Stretching zero-point energy of HNS

Consider the 2 bonds of HNS, leaving out all other motion: 1 is N–S (1.563 Å, a = 1.87 Å⁻¹); 2 is N–H (1.028 Å, a = 2.27 Å⁻¹). With Δrᵢ a bond's extension and aᵢ its Morse parameter, let xᵢ = aᵢΔrᵢ ∈ ℝ, pᵢ = −i∂/∂xᵢ and yᵢ = 1 − exp(−xᵢ). Wilson's kinetic matrix and B3LYP/def2-TZVPP force constants, rounded and without couplings under 0.4%, give symmetric matrices g and f. In cm⁻¹, H = p·gp + y·fy, with

p·gp = 6.05p₁² + 92.4p₂² − 3.5p₁p₂,
y·fy = 51500y₁² + 30000y₂².

Bound its lowest eigenvalue E. All claims are about this model, not about experiment.

Bounds, including any figure marked "at least" or "at most", are rounded outwards (lower ones down, upper ones up); within lower bounds, ε and d·η/2 are rounded up, and the bonds' energies down, while the full N is shrunk slightly. The percentages below come from the printed numbers.

Uncoupled, each bond would be a Morse oscillator with energy √(gᵢᵢfᵢᵢ) − gᵢᵢ/4, in all 556.677 + 1641.832 = 2198.509. Since |2gᵢⱼpᵢpⱼ| ≤ ε(gᵢᵢpᵢ² + gⱼⱼpⱼ²) for ε = |gᵢⱼ|/√(gᵢᵢgⱼⱼ), and likewise for f, paying for the cross terms leaves the shares (0.925, 0.925) of the gᵢᵢ and (1, 1) of the fᵢᵢ. So E ≥ 535.44 + 1579.91 = 2115.35, and with one quantum in bond 1 the next level is at least 3177.86.

Completing a square with any vector field F(x) gives p·gp ≥ div F − F·g⁻¹F. Take F = N(y − η) for a matrix N with diagonal d, so that div F = Σdᵢ(1 − yᵢ), and put η = f⁻¹d/2. What remains is a quadratic form, and

E ≥ tr N − d·η/2 whenever f − Nᵀg⁻¹N ⪰ 0.

For N = diag(522.1, 1628) that matrix has the pivots 6200, 2.85, and E ≥ 2150.1 − 23.41. The choice N = √(gf) makes the matrix vanish. Its trace is half the sum of the harmonic frequencies 1112.9, 3331.0, which before their rounding is at least 2221.9745. It has d = (557.33, 1664.64) and η = (0.00541, 0.0277), whose unrounded values give d·η/2 ≤ 24.5999. A rounded version that passes the test exactly is N = [557.32, −23.63; −40.56, 1664.63], which gives 2197.350.

From above, take the product of exp(−bᵢ(1 − mᵢ)xᵢ + bᵢyᵢ), with b = (92.26, 18.02) and means ⟨y⟩ = m = (0.00542, 0.0277). Its energy is 1087.04 (kinetic) + 1086.94 (variances) + 24.53 (m·fm). Ritz's method multiplies it by polynomials in y. Each distance below is to the best opposite bound, 2197.379300 or 2197.379317, relative to the anharmonic correction 24.5999.

method | bound | distance | time
N diagonal | ≥ 2126.69 | 287% | 20 ms
N full (4 entries) | ≥ 2197.3746 | 0.019% | 2 ms
degree 0 (1 function) | ≤ 2198.6 | 5.0% | 10 ms
degree 2 (6 functions) | ≤ 2197.401 | 0.088% | 10 ms
degree 4 (15 functions) | ≤ 2197.37941 | 0.00045% | 10 ms
degree 6 (28 functions) | ≤ 2197.379317 | 6.9×10⁻⁵% | 10 ms

Temple's inequality, with the variance 0.01591 at degree 6 and the next level's bound 3177.86, gives E ≥ 2197.379300. That beats the full N. So 2197.379300 ≤ E ≤ 2197.379317 for HNS, and the uncoupled value is too high by at least 1.1.

Relative to the diagonal, bonds 1 and 2 are coupled by −0.074 in g and 0 in f, and their y's have correlation −0.032 in the Ritz state. Ignoring it costs at most 71 from below (N diagonal) and at most 1.3 from above (a product).

For other masses, recalculate the full N, and the Ritz value at degree 6 with b and m adapted to the new g. A deuteron on bond 2 makes g₂₂ = 49.34 and 1759.0271 ≤ E ≤ 1759.0344.

Gaps and ratios use the printed bounds unless stated. Intermediate decimals and uncertified values are each rounded from full precision. The final lower bound is from Temple's inequality. The rounded N that is printed proves less.